Counting the vibrational levels of ¹²⁷I⁻–⁸⁴Kr

Let ρ = r/(4.3 Å) > 0 be the scaled separation in ¹²⁷I⁻–⁸⁴Kr, and u = 1/ρ. Without rotation, in cm⁻¹,

H = −B d²/dρ² + V, B = 0.01805, V = −489u⁴ + 476u⁶ − 2875u⁸ + 3734u¹⁰ − 1521u¹² + 206u¹⁴.

B belongs to the reduced mass 50.51 daltons. V was fitted to counterpoise-corrected CCSD(T) energies in a diffuse triple-zeta basis from 3.7 to 8.8 Å (rms error 0.2% of the depth), so its coefficients are not the true long-range constants. The rounded numbers define H, whose continuum starts at 0.

Bound the number N of negative eigenvalues, and the scattering length of this model. All claims are about this model, not about experiment.

Bounds on the scattering length, and figures marked "at least" or "at most", are rounded outwards (lower ones down, upper ones up).

The substitution ψ(ρ) = ρφ(u) turns ⟨H⟩/B into ∫(φ′² + qφ²)du, where bound states have φ(0) = 0, and

q = V/(Bu⁴) ≈ −27090 + 26370u² − 159300u⁴ + 206900u⁶ − 84270u⁸ + 11410u¹⁰.

The long tail is now a finite well, since q ≥ 0 beyond u ≈ 1.16926. Bargmann's bound is the integral of u|q| over that well, about 18519.26 − 12322.92 + 67838.35 − 90343.1 + 40249.63 − 6210.7 = 17730.52, so N ≤ 17730.

The curve Au⁶ − Cu⁴ is solvable at zero energy, by u·exp(−√(A/B)u²/2) times Laguerre polynomials, and gains a level each time C/√(AB) passes 3, 7, 11, …. It lies under V for A = 610 and C = 1093, as 604 − 134u² − 2875u⁴ + 3734u⁶ − 1521u⁸ + 206u¹⁰ ≥ 0. Then C/√(AB) = 329.39, so N ≤ 82.

By Sturm's oscillation theorem, N is the number of nodes of the solution of φ″ = qφ that decays into the repulsive wall; it need not vanish at u = 0. Enclose q between staircases and integrate from a point beyond which q ≥ 0. The higher staircase, started with φ = 0, raises H and can only lose nodes. The lower one, started with φ′ = 0, can only gain them. On 8 steps of 0.15, with the phase 0.15√(−q) of each step in units of π:

u | q at most | phase | nodes so far | q at least | phase | nodes so far
1.2 to 1.05 | 6700 | – | 0 | −20400 | 6.82 | 7
1.05 to 0.9 | −20300 | 6.80 | 7 | −32600 | 8.62 | 15
0.9 to 0.75 | −32500 | 8.61 | 15 | −34200 | 8.83 | 24
0.75 to 0.6 | −29900 | 8.26 | 24 | −33700 | 8.77 | 33
0.6 to 0.45 | −26700 | 7.80 | 31 | −30000 | 8.27 | 41
0.45 to 0.3 | −25800 | 7.67 | 39 | −26800 | 7.82 | 49
0.3 to 0.15 | −25800 | 7.67 | 47 | −26600 | 7.79 | 57
0.15 to 0 | −26500 | 7.77 | 54 | −27100 | 7.86 | 65

These staircases give 54 ≤ N ≤ 65. Once the two counts agree, no level crosses zero between the staircases, and the scattering length −4.3φ′(0)/φ(0) Å lies between theirs. Starting from u = 1.3:

steps | N | scattering length (Å) | time
16 | 58 to 63 | no bound | 60 ms
64 | 59 to 61 | no bound | 300 ms
256 | 60 | [−577, 477] | 20 ms
1024 | 60 | [−134, 69] | 80 ms
4096 | 60 | [−57, −7] | 300 ms
16384 | 60 | [−39, −26] | 1.2 s
65536 | 60 | [−33.6, −30.6] | 4.7 s

So ¹²⁷I⁻–⁸⁴Kr has exactly 60 vibrational levels in this model. Bargmann's integral is 296 times that, and the solvable curve has 22 too many. The semiclassical count, the integer part of ∫√(−q)du/π + 1/4 = 60.514, is right. Gribakin and Flambaum's estimate of the length is −707.757 tan 60.0143340π = −31.89 Å, which is not excluded. Some other isotopes, with 65536 steps:

pair | B | semiclassical | N | scattering length (Å)
¹²⁷I⁻–⁸²Kr | 0.01831 | 60.08 | 60 | [2546, 2590]
¹²⁷I⁻–⁸⁶Kr | 0.0178 | 60.94 | 60 | [−3545, −3467]

Gaps and ratios use the printed bounds unless stated. Intermediate decimals and uncertified values are each rounded from full precision.